The transverse-field Ising model on a ring of 5 linked triangles, at Γ = 0.5

With Pauli matrices on 15 sites, H = C − Γ Σ Xᵢ and C = Σ J ZᵢZⱼ over 20 bonds:
J = 1 on the path 1–2–…–15, 1–3, 1–15, 4–6, 7–9, 10–12, 13–15
Bound the lowest energy E₀.

Bounds are rounded outwards (lower ones down, upper ones up), and the values g(b) are rounded down before they are summed. Errors come from the printed bounds.

C is least, −10, in 244 configurations, such as {1,4,7,10,13} down, which frustrates 2–3, 5–6, 8–9, 11–12, 14–15. So −10 − 15×0.5 = −17.5 ≤ E₀ ≤ −10. Give each site half of its bonds' energy, of size at most ½Σ|J|. Xᵢ anticommutes with that, so E₀ ≥ −5×√(0.5² + 1²) − 10×√(0.5² + 1.5²) ≥ −21.402. That ignores frustration. Sharing out only 0.2C, and bounding the rest by C's minimum, E₀ ≥ −0.8×10 − 5×√(0.5² + 0.2²) − 10×√(0.5² + 0.3²) ≥ −16.524.

No off-diagonal element is positive, so E₀ ≥ min Hψ/ψ over configurations, for any ψ > 0 (Barta). Take ψ = r^(C/2) with r = 0.572. If flipping site i raises C by 2bᵢ, then Hψ/ψ = Σ g(bᵢ) with g(b) = −b/2 − 0.5×0.572ᵇ, which is at least −1.594 at b = 3, −1.164 at 2, −0.786 at 1, −0.5 at 0, −0.375 at −1, −0.529 at −2, −1.172 at −3. The worst configuration at each value of C:
C | configurations | down spins of the worst | Hψ/ψ
−10 | 244 | {1,4,7,10,13} | 5g(3) + 5g(1) + 5g(0) ≥ −14.4
−8 | 1210 | {2,4,7,10,13} | 4g(3) + g(2) + 4g(1) + 4g(0) + 2g(−1) ≥ −13.434
−6 | 2840 | {3,5,6,7,8,10,13} | 5g(3) + g(1) + 5g(0) + 4g(−1) ≥ −12.756
−4 | 4470 | {1,4,7,10} | 4g(3) + 3g(1) + 4g(0) + 2g(−1) + g(−2) + g(−3) ≥ −13.185
−2 | 5500 | {2,4,7,10} | 3g(3) + g(2) + 3g(1) + 3g(0) + 2g(−1) + g(−2) + 2g(−3) ≥ −13.427
0 | 5642 | {3,5,6,7,8,10} | 4g(3) + 4g(0) + 4g(−1) + g(−2) + 2g(−3) ≥ −12.749
2 | 4880 | {1,4,7} | 3g(3) + 2g(1) + 3g(0) + 2g(−1) + 2g(−2) + 3g(−3) ≥ −13.178
4 | 3510 | {2,4,7} | 2g(3) + g(2) + 2g(1) + 2g(0) + 2g(−1) + 2g(−2) + 4g(−3) ≥ −13.42
6 | 2220 | {1,3,6} | g(3) + g(2) + 3g(1) + g(0) + 2g(−1) + 3g(−2) + 4g(−3) ≥ −12.641
8 | 1310 | {1,4} | 2g(3) + g(1) + 2g(0) + 2g(−1) + 3g(−2) + 5g(−3) ≥ −13.171
10 | 600 | {2,4} | g(3) + g(2) + g(1) + g(0) + 2g(−1) + 3g(−2) + 6g(−3) ≥ −13.413
12 | 210 | {1,3} | g(2) + 2g(1) + 2g(−1) + 4g(−2) + 6g(−3) ≥ −12.634
14 | 100 | {1} | g(3) + g(0) + 2g(−1) + 4g(−2) + 7g(−3) ≥ −13.164
16 | 30 | {2} | g(2) + 2g(−1) + 4g(−2) + 8g(−3) ≥ −13.406
20 | 2 | {} | 5g(−2) + 10g(−3) ≥ −14.365
So Barta's bound is E₀ ≥ −14.4.

The eigenvector certifies −13.36598 ≤ E₀ ≤ −13.36597. It has mean X ≈ 0.58, and weight ≈ 0.68 on the 244 minima of C. Optimized Barta and Rayleigh bounds, with sizes counted after symmetry, and errors from that upper end relative to the 3.36597 that it gains below −10:
  log ψ ∝ C (1 parameter): −14.397 (31%) and −13.015 (10%)
  a weight per bond (3 parameters, 0.1 s): −13.918 (16%) and −13.123 (7.2%)
  + ZᵢZⱼ at distance 2 (5 parameters, 0.2 s): −13.606 (7.1%) and −13.296 (2.1%)
  + all ZᵢZⱼ (14 parameters, 0.4 s): −13.504 (4.1%) and −13.339 (0.80%)
  + any function of each bᵢ (15 parameters, 0.2 s): −13.476 (3.3%) and −13.346 (0.59%)
Minimizing ⟨H⟩ subject only to ⟨O†O⟩ ≥ 0 needs no enumeration. It gives −14.435 (32%; 44 moments) with O spanned by 1 and single Paulis, −13.951 (17%; 91 moments) with bond ZZ too and −13.426 (1.8%; 574 moments, 1 s) with all bond strings.

The two simple lower bounds at other fields, each retuned, with wC shared out among the sites and the rest bounded by C's minimum:
Γ | w | anticommutation ≥ | r | Barta ≥ | E₀ ≤
0.25 | 0.1 | −13.27 | 0.46 | −11.95 | −11.46
1 | 0.4 | −23.05 | 0.695 | −20.16 | −18.70
3 | 1 | −49.36 | 0.86 | −47.45 | −46.48
10 | 1 | −151.37 | 0.9525 | −150.84 | −150.48